Three-spin clusters in a Heisenberg magnet on a wheel with five spokes

Site i has spin sᵢ and spin vector Sᵢ (ħ = 1). Enclose the lowest eigenvalue E₀ of
  (a) H = 3S₁·S₂ + 3S₁·S₅ + 2S₁·S₆ + 3S₂·S₃ + 2S₂·S₆ + 3S₃·S₄ + 2S₃·S₆ + 3S₄·S₅ + 2S₄·S₆ + 2S₅·S₆, with all spins 1/2
  (b) H = 3S₁·S₂ + S₁·S₅ + S₁·S₆ + 3S₂·S₃ + S₂·S₆ + S₃·S₄ + S₃·S₆ + S₄·S₅ + S₄·S₆ + S₅·S₆, with all spins 1/2
  (c) H = 4S₁·S₂ + 4S₁·S₅ + 3S₁·S₆ + 4S₂·S₃ + 3S₂·S₆ + 4S₃·S₄ + 3S₃·S₆ + 4S₄·S₅ + 3S₄·S₆ + 3S₅·S₆, with all spins 1/2

Bounds are rounded outwards (lower ones down, upper ones up). Percentages come from the rounded numbers as printed.

(a) Giving each term its own lowest eigenvalue, E₀ ≥ −75/4. On the doublets of three spins ½, the swaps 2Sᵢ·Sⱼ + ½ act as reflections in mirrors 60° apart. So a cluster with couplings u, v, w has the levels −(u + v + w)/4 ± R/2, with R² = u² + v² + w² − uv − uw − vw, and a quartet at (u + v + w)/4. Split H into these parts:
  S₁·S₂ + S₂·S₃ has R² = 1 + 1 − 1 = 1, minimum −1
  S₁·S₂ + S₁·S₅ has R² = 1, minimum −1
  S₁·S₂ + S₁·S₆ + S₂·S₆ has R² = 1 + 1 + 1 − 1 − 1 − 1 = 0, minimum −3/4
  S₁·S₅ + S₄·S₅ has R² = 1, minimum −1
  S₁·S₅ + S₁·S₆ + S₅·S₆ has R² = 0, minimum −3/4
  S₂·S₃ + S₃·S₄ has R² = 1, minimum −1
  S₂·S₃ + S₂·S₆ + S₃·S₆ has R² = 0, minimum −3/4
  S₃·S₄ + S₄·S₅ has R² = 1, minimum −1
  S₃·S₄ + S₃·S₆ + S₄·S₆ has R² = 0, minimum −3/4
  S₄·S₅ + S₄·S₆ + S₅·S₆ has R² = 0, minimum −3/4
The shared terms add up: 1 + 1 + 1 = 3 for S₁·S₂, S₂·S₃, S₁·S₅, S₄·S₅, S₃·S₄; 1 + 1 = 2 for S₁·S₆, S₂·S₆, S₅·S₆, S₃·S₆, S₄·S₆. So E₀ ≥ −35/4 = −8.75.

For an upper bound, take −2a + 3b − c, where a = (1,2)(3,4)(5,6), b = (1,2)(3,6)(4,5), c = (1,4)(2,6)(3,5) are products of singlets (↑↓ − ↓↑)/√2. Between two of them, Sᵢ·Sⱼ is −3/4 or 3/4 times the overlap if their bonds link i to j in an odd or even number of steps, and otherwise 0. So
  ⟨a|H|a⟩ = (3/4)(−3 − 3 − 2) = −6
  ⟨a|b⟩ = −1/2, ⟨a|H|b⟩ = (−3/8)(−3 − 3 − 2 − 3 + 2 − 2) = 33/8
  ⟨a|c⟩ = 1/4, ⟨a|H|c⟩ = (3/16)(−3 − 3 + 2 − 3 − 2 − 3 + 2 + 3 − 2 − 2) = −33/16
  ⟨b|H|b⟩ = (3/4)(−3 − 2 − 3) = −6
  ⟨b|c⟩ = 1/4, ⟨b|H|c⟩ = (3/16)(−3 + 3 + 2 + 3 − 2 + 3 − 2 − 3 − 2 + 2) = 3/16
  ⟨c|H|c⟩ = (3/4)(−2) = −3/2
and ⟨H⟩ = [4·(−6) − 12·(33/8) + 4·(−33/16) + 9·(−6) − 6·(3/16) − 3/2]/[4 − 12·(−1/2) + 4·(1/4) + 9 − 6·(1/4) + 1] = −369/52 ≤ −7.0961.

Hence −8.75 ≤ E₀ ≤ −7.0961, a gap of 23% of the trial energy's depth below the spectrum's mean (at 0). Numerically (uncertified) E₀ ≈ −7.1041, so the lower bound has over 99% of the slack.

(b) Term by term, E₀ ≥ −21/2. Split H into these parts:
  (9/4)S₁·S₂ + (9/4)S₂·S₃ has R² = 81/16 + 81/16 − 81/16 = 81/16, minimum −9/4
  (1/4)S₁·S₂ + (1/4)S₁·S₅ has R² = 1/16 + 1/16 − 1/16 = 1/16, minimum −1/4
  (1/2)S₁·S₂ + (1/2)S₁·S₆ + (1/2)S₂·S₆ has R² = 1/4 + 1/4 + 1/4 − 1/4 − 1/4 − 1/4 = 0, minimum −3/8
  (1/4)S₁·S₅ + (1/4)S₄·S₅ has R² = 1/16, minimum −1/4
  (1/2)S₁·S₅ + (1/2)S₁·S₆ + (1/2)S₅·S₆ has R² = 0, minimum −3/8
  (1/4)S₂·S₃ + (1/4)S₃·S₄ has R² = 1/16, minimum −1/4
  (1/2)S₂·S₃ + (1/2)S₂·S₆ + (1/2)S₃·S₆ has R² = 0, minimum −3/8
  (1/4)S₃·S₄ + (1/4)S₄·S₅ has R² = 1/16, minimum −1/4
  (1/2)S₃·S₄ + (1/2)S₃·S₆ + (1/2)S₄·S₆ has R² = 0, minimum −3/8
  (1/2)S₄·S₅ + (1/2)S₄·S₆ + (1/2)S₅·S₆ has R² = 0, minimum −3/8
Here 9/4 + 1/4 + 1/2 = 3 for S₁·S₂, S₂·S₃; 1/4 + 1/4 + 1/2 = 1 for S₁·S₅, S₄·S₅, S₃·S₄; 1/2 + 1/2 = 1 for S₁·S₆, S₂·S₆, S₅·S₆, S₃·S₆, S₄·S₆. So E₀ ≥ −41/8 = −5.125.

For an upper bound, take the state with
  S₂ + S₆ (spin 1) and S₁ + S₃ (spin 1) coupled to spin 0, with scalar product −2
  the singlet S₄·S₅ = −3/4
In a group of sites at its largest spin p, Sᵢ acts as sᵢ/p times the group's spin, and an inner bond gives sᵢsⱼ. A bond between separate factors of the state gives ⟨Sᵢᶻ⟩⟨Sⱼᶻ⟩. This gives ⟨H⟩ = 3·(−1/2) − 1/2 + 3·(−1/2) + 1/4 − 1/2 − 3/4 = −9/2 = −4.5.

Hence −5.125 ≤ E₀ ≤ −4.5, a gap of 14% of the trial energy's depth below the spectrum's mean (at 0). Numerically E₀ ≈ −4.5616, so the lower bound has 90% of the slack.

(c) Term by term, E₀ ≥ −105/4. Split H into these parts:
  (5/4)S₁·S₂ + (5/4)S₂·S₃ has R² = 25/16 + 25/16 − 25/16 = 25/16, minimum −5/4
  (5/4)S₁·S₂ + (5/4)S₁·S₅ has R² = 25/16, minimum −5/4
  (3/2)S₁·S₂ + (3/2)S₁·S₆ + (3/2)S₂·S₆ has R² = 9/4 + 9/4 + 9/4 − 9/4 − 9/4 − 9/4 = 0, minimum −9/8
  (5/4)S₁·S₅ + (5/4)S₄·S₅ has R² = 25/16, minimum −5/4
  (3/2)S₁·S₅ + (3/2)S₁·S₆ + (3/2)S₅·S₆ has R² = 0, minimum −9/8
  (5/4)S₂·S₃ + (5/4)S₃·S₄ has R² = 25/16, minimum −5/4
  (3/2)S₂·S₃ + (3/2)S₂·S₆ + (3/2)S₃·S₆ has R² = 0, minimum −9/8
  (5/4)S₃·S₄ + (5/4)S₄·S₅ has R² = 25/16, minimum −5/4
  (3/2)S₃·S₄ + (3/2)S₃·S₆ + (3/2)S₄·S₆ has R² = 0, minimum −9/8
  (3/2)S₄·S₅ + (3/2)S₄·S₆ + (3/2)S₅·S₆ has R² = 0, minimum −9/8
Here 5/4 + 5/4 + 3/2 = 4 for S₁·S₂, S₂·S₃, S₁·S₅, S₄·S₅, S₃·S₄; 3/2 + 3/2 = 3 for S₁·S₆, S₂·S₆, S₅·S₆, S₃·S₆, S₄·S₆. So E₀ ≥ −95/8 = −11.875.

For an upper bound, take −2a + 3b − c, where a = (1,2)(3,4)(5,6), b = (1,2)(3,6)(4,5), c = (1,4)(2,6)(3,5). Between two of them, Sᵢ·Sⱼ is −3/4 or 3/4 times the overlap if their bonds link i to j in an odd or even number of steps, and otherwise 0. So
  ⟨a|H|a⟩ = (3/4)(−4 − 4 − 3) = −33/4
  ⟨a|b⟩ = −1/2, ⟨a|H|b⟩ = (−3/8)(−4 − 4 − 3 − 4 + 3 − 3) = 45/8
  ⟨a|c⟩ = 1/4, ⟨a|H|c⟩ = (3/16)(−4 − 4 + 3 − 4 − 3 − 4 + 3 + 4 − 3 − 3) = −45/16
  ⟨b|H|b⟩ = (3/4)(−4 − 3 − 4) = −33/4
  ⟨b|c⟩ = 1/4, ⟨b|H|c⟩ = (3/16)(−4 + 4 + 3 + 4 − 3 + 4 − 3 − 4 − 3 + 3) = 3/16
  ⟨c|H|c⟩ = (3/4)(−3) = −9/4
and ⟨H⟩ = [4·(−33/4) − 12·(45/8) + 4·(−45/16) + 9·(−33/4) − 6·(3/16) − 9/4]/[4 − 12·(−1/2) + 4·(1/4) + 9 − 6·(1/4) + 1] = −505/52 ≤ −9.7115.

Hence −11.875 ≤ E₀ ≤ −9.7115, a gap of 22% of the trial energy's depth below the spectrum's mean (at 0). Numerically E₀ ≈ −9.7221, so the lower bound has over 99% of the slack.